The transverse-field Ising model on an 11-site fragment of the triangular lattice, at Γ = 3

With Pauli matrices on 11 sites, H = C − Γ Σ Xᵢ and C = Σ J ZᵢZⱼ over 18 bonds:
J = −1 on 1–4, 2–3, 2–5, 3–4, 3–5, 3–6, 4–6, 4–7, 5–6, 5–8, 6–7, 6–8, 6–9, 7–9, 7–10, 8–9, 8–11, 9–10
Bound the lowest energy E₀.

Bounds are rounded outwards (lower ones down, upper ones up), and the values g(b) are rounded down before they are summed. Errors come from the printed bounds.

C is least, −18, in 2 configurations, such as all up. So −18 − 11×3 = −51 ≤ E₀ ≤ −33, the energy with every X = 1. Give each site half of its bonds' energy, of size at most ½Σ|J|. Xᵢ anticommutes with that, so E₀ ≥ −2×√(3² + 0.5²) − 2×√(3² + 1²) − 6×√(3² + 2²) − √(3² + 3²) ≥ −38.284.

No off-diagonal element is positive, so E₀ ≥ min Hψ/ψ over configurations, for any ψ > 0 (Barta). Take ψ = r^(C/2) with r = 0.835. If flipping site i raises C by 2bᵢ, then Hψ/ψ = Σ g(bᵢ) with g(b) = −b/2 − 3×0.835ᵇ, which is at least −4.017 at b = 6, −3.459 at 4, −3.092 at 2, −3.005 at 1, −3 at 0, −3.093 at −1, −3.303 at −2, −4.172 at −4, −5.852 at −6. The worst configuration at each value of C:
C | configurations | down spins of the worst | Hψ/ψ
−18 | 2 | {} | g(6) + 6g(4) + 2g(2) + 2g(1) ≥ −36.965
−16 | 4 | {1} | g(6) + 5g(4) + 3g(2) + g(1) + g(−1) ≥ −36.686
−14 | 6 | {2} | g(6) + 4g(4) + 3g(2) + 2g(1) + g(−2) ≥ −36.442
−12 | 12 | {1,2} | g(6) + 3g(4) + 4g(2) + g(1) + g(−1) + g(−2) ≥ −36.163
−10 | 34 | {4} | 4g(4) + 4g(2) + g(1) + g(−1) + g(−4) ≥ −36.474
−8 | 80 | {1,3} | 4g(4) + 2g(2) + g(1) + 2g(0) + g(−1) + g(−4) ≥ −36.29
−6 | 118 | {6} | 8g(2) + 2g(1) + g(−6) ≥ −36.598
−4 | 184 | {1,6} | 7g(2) + g(1) + g(0) + g(−1) + g(−6) ≥ −36.594
−2 | 310 | {2,6} | 5g(2) + 2g(1) + 2g(0) + g(−2) + g(−6) ≥ −36.625
0 | 388 | {1,2,6} | 4g(2) + g(1) + 3g(0) + g(−1) + g(−2) + g(−6) ≥ −36.621
2 | 386 | {2,6,10} | 2g(2) + 2g(1) + 4g(0) + 2g(−2) + g(−6) ≥ −36.652
4 | 316 | {1,3,4,5,7,8,9} | g(2) + g(1) + 5g(0) + g(−1) + 2g(−2) + g(−6) ≥ −36.648
6 | 166 | {3,4,5,7,8,9} | 6g(0) + 2g(−1) + 2g(−2) + g(−6) ≥ −36.644
8 | 40 | {1,3,7,8} | 5g(0) + 2g(−1) + g(−2) + 3g(−4) ≥ −37.005
10 | 2 | {2,4,6,8,10} | 2g(−1) + 9g(−2) ≥ −35.913
So Barta's bound is E₀ ≥ −37.005.

The eigenvector certifies −35.10553 ≤ E₀ ≤ −35.10552. It has mean X ≈ 0.90, and weight ≈ 0.035 on the 2 minima of C. Optimized Barta and Rayleigh bounds, with sizes counted after symmetry, and errors from that upper end relative to the 2.10552 that it gains below −33:
  log ψ ∝ C (1 parameter): −36.977 (89%) and −35.010 (4.5%)
  a weight per bond (6 parameters): −36.801 (81%) and −35.019 (4.1%)
  + ZᵢZⱼ at distance 2 (14 parameters): −35.882 (37%) and −35.0969 (0.41%)
  + all ZᵢZⱼ (20 parameters): −35.517 (20%) and −35.1002 (0.25%)
  + any function of each bᵢ (28 parameters, 0.1 s): −35.223 (5.6%) and −35.10498 (0.026%)
Minimizing ⟨H⟩ subject only to ⟨O†O⟩ ≥ 0 needs no enumeration. It gives −35.328 (11%; 65 moments) with O spanned by 1 and single Paulis, −35.328 (11%; 138 moments) with bond ZZ too and −35.1140 (0.40%; 833 moments, 0.6 s) with all bond strings.

The two simple lower bounds at other fields, each retuned:
Γ | anticommutation ≥ | r | Barta ≥ | E₀ ≤
0.25 | −18.29 | 0.53 | −18.53 | −18.14
1 | −21.65 | 0.675 | −21.61 | −20.18
10 | −111.76 | 0.9494 | −111.09 | −110.48